Entropy of ternary arrays with restricted plaquette sums

Each site of the infinite square lattice holds 0, 1 or 2, and every 2×2 block must sum to 3, 4 or 8. All such arrays have weight 1. Bound κ = lim Z^(1/N), where Z sums these weights on a rectangle of N sites with free boundaries. The entropy per site is ln κ.

Bounds are rounded outwards (lower ones down, upper ones up), and the gaps between them come from the printed numbers.

Let λₙ and μₙ be the growth factors of Z per row on an open strip and on a cylinder, with rows of n sites. Building Z column by column instead uses a matrix S that is symmetric, because the weights are mirror symmetric. Rayleigh's principle for S, with half of a strip as trial vector, gives κ^(n−m) ≥ λₙ/λₘ for odd m < n, and tr Sⁿ gives κⁿ ≤ μₙ for even n (Calkin–Wilf).

Each growth factor is the top eigenvalue of a transfer matrix T. Rows equivalent under spatial symmetry form one class, as do those joined by a slash, which continue alike. Entry (i, j) sums the weights of all rows of class j that can follow one of class i. Rows that are forbidden, or that nothing can follow, are left out.

Strip of 1, on 0, 1, 2: T = [1 1 1; 1 1 1; 1 1 1], so λ₁ = 3.
Strip of 2, on 00, 01, 02/11, 12, 22: T = [0 0 0 2 1; 0 0 3 2 0; 0 2 3 0 0; 1 2 0 0 0; 1 0 0 0 1] maps (29, 131, 160, 63, 8) to (134, 606, 742, 291, 37), so 291/63 ≤ λ₂ ≤ 742/160. Numerically, λ₂ ≈ 4.6329. Closing it changes nothing, so μ₂ = λ₂.
Strip of 3, on 000, 001, 002, 010/101, 011/102, 012, 020/111/202, 021/112, 022, 121/212, 122, 222: T = [0 0 0 0 0 0 0 0 0 2 2 1; 0 0 0 0 0 0 0 2 1 2 1 0; 0 0 0 0 0 1 0 2 1 0 0 0; 0 0 0 0 0 0 3 4 0 2 0 0; 0 0 0 0 2 1 3 2 0 0 0 0; 0 0 1 0 2 1 0 0 0 0 0 0; 0 0 0 2 4 0 3 0 0 0 0 0; 0 1 1 2 2 0 0 0 0 0 0 0; 0 1 1 0 0 0 0 0 1 0 0 0; 1 2 0 2 0 0 0 0 0 0 0 0; 1 1 0 0 0 0 0 0 0 0 0 0; 1 0 0 0 0 0 0 0 0 0 0 1] maps (13, 32, 26, 113, 122, 42, 160, 71, 9, 41, 6, 2) to (96, 239, 193, 846, 908, 312, 1194, 528, 67, 303, 45, 15), so 96/13 ≤ λ₃ ≤ 15/2. Numerically, λ₃ ≈ 7.4547.
Cylinder of 3, on 000, 001, 002, 011, 012, 022, 111, 112, 122, 222: T = [0 0 0 0 0 0 0 0 3 1; 0 0 0 0 0 1 0 2 1 0; 0 0 0 0 2 1 0 0 0 0; 0 0 0 0 2 0 1 1 0 0; 0 0 1 1 1 0 0 0 0 0; 0 1 1 0 0 1 0 0 0 0; 0 0 0 3 0 0 1 0 0 0; 0 2 0 1 0 0 0 0 0 0; 1 1 0 0 0 0 0 0 0 0; 1 0 0 0 0 0 0 0 0 1], so μ₃ ≈ 3.3292.
Cylinder of 4, on 0000, 0001, 0002, 0011, 0012, 0022, 0101, 0102/0111, 0112, 0121, 0122, 0202/1111, 0212/1112, 0222, 1122, 1212, 1222, 2222: T = [0 0 0 0 0 0 0 0 0 0 0 0 0 0 0 2 4 1; 0 0 0 0 0 0 0 0 0 0 0 0 2 1 2 2 1 0; 0 0 0 0 0 0 0 0 0 1 2 0 2 1 0 0 0 0; 0 0 0 0 0 0 0 0 2 0 2 0 4 0 1 0 0 0; 0 0 0 0 1 1 0 0 2 1 1 0 0 0 0 0 0 0; 0 0 0 0 2 1 0 0 0 0 0 0 0 0 0 0 0 0; 0 0 0 0 0 0 0 0 0 0 0 3 8 0 0 2 0 0; 0 0 0 0 0 0 0 2 4 1 0 3 2 0 0 0 0 0; 0 0 0 1 2 0 0 4 2 0 0 0 0 0 0 0 0 0; 0 0 1 0 2 0 0 2 0 1 0 0 0 0 0 0 0 0; 0 0 1 1 1 0 0 0 0 0 0 0 0 0 0 0 0 0; 0 0 0 0 0 0 2 8 0 0 0 3 0 0 0 0 0 0; 0 1 1 2 0 0 2 2 0 0 0 0 0 0 0 0 0 0; 0 1 1 0 0 0 0 0 0 0 0 0 0 1 0 0 0 0; 0 2 0 1 0 0 0 0 0 0 0 0 0 0 0 0 0 0; 1 4 0 0 0 0 2 0 0 0 0 0 0 0 0 0 0 0; 1 1 0 0 0 0 0 0 0 0 0 0 0 0 0 0 0 0; 1 0 0 0 0 0 0 0 0 0 0 0 0 0 0 0 0 1], so μ₄ ≈ 9.8715.

Each eigenvalue lies between a Rayleigh quotient and the largest ratio (Tv)ᵢ/vᵢ of a positive vector (Collatz–Wielandt), and what follows uses those enclosures unrounded, or the exact values. The table takes the best m, and gives the least gap so far in ln κ over the entropy, Δ ≈ 0.50 per site.
n | m | κ ≥ | κ ≤ | gap/Δ | time
2 | 1 | 1.5442 | 2.1525 | 66% | <0.01 s
3 | 1 | 1.5763 | – | 62% | <0.01 s
4 | 3 | 1.6168 | 1.7726 | 18% | <0.01 s
5 | 3 | 1.6267 | – | 17% | <0.01 s
6 | 5 | 1.6370 | 1.6957 | 7.0% | 0.01 s
7 | 5 | 1.6414 | – | 6.5% | <0.01 s
8 | 7 | 1.6442 | 1.6701 | 3.1% | 0.08 s
9 | 7 | 1.6465 | – | 2.8% | 0.09 s
10 | 9 | 1.6471 | 1.6596 | 1.5% | 1 s
11 | 9 | 1.6484 | – | 1.4% | 1 s
12 | 9 | 1.6484 | 1.6548 | 0.78% | 16 s

Parity matters here: μ₃^(1/3) = 1.493 is below κ. The trial vector may also weight the states 0, 1, 2 along each side of the strip: (3, 4, 2) lifts √(λ₃/λ₁) from 1.5763 to 1.6143, and (2, 4, 1) lifts √(λ₅/λ₃) from 1.6267 to 1.6472.

Altogether 0.4998 ≤ ln κ ≤ 0.5037. With activities exp(∓0.2) for state 2, μ₁₂ gives κ ≤ 1.5980 and κ ≤ 1.7207. By convexity, with κ ≥ 1.6484, its share ρ of the sites obeys 0.155 ≤ ρ ≤ 0.215.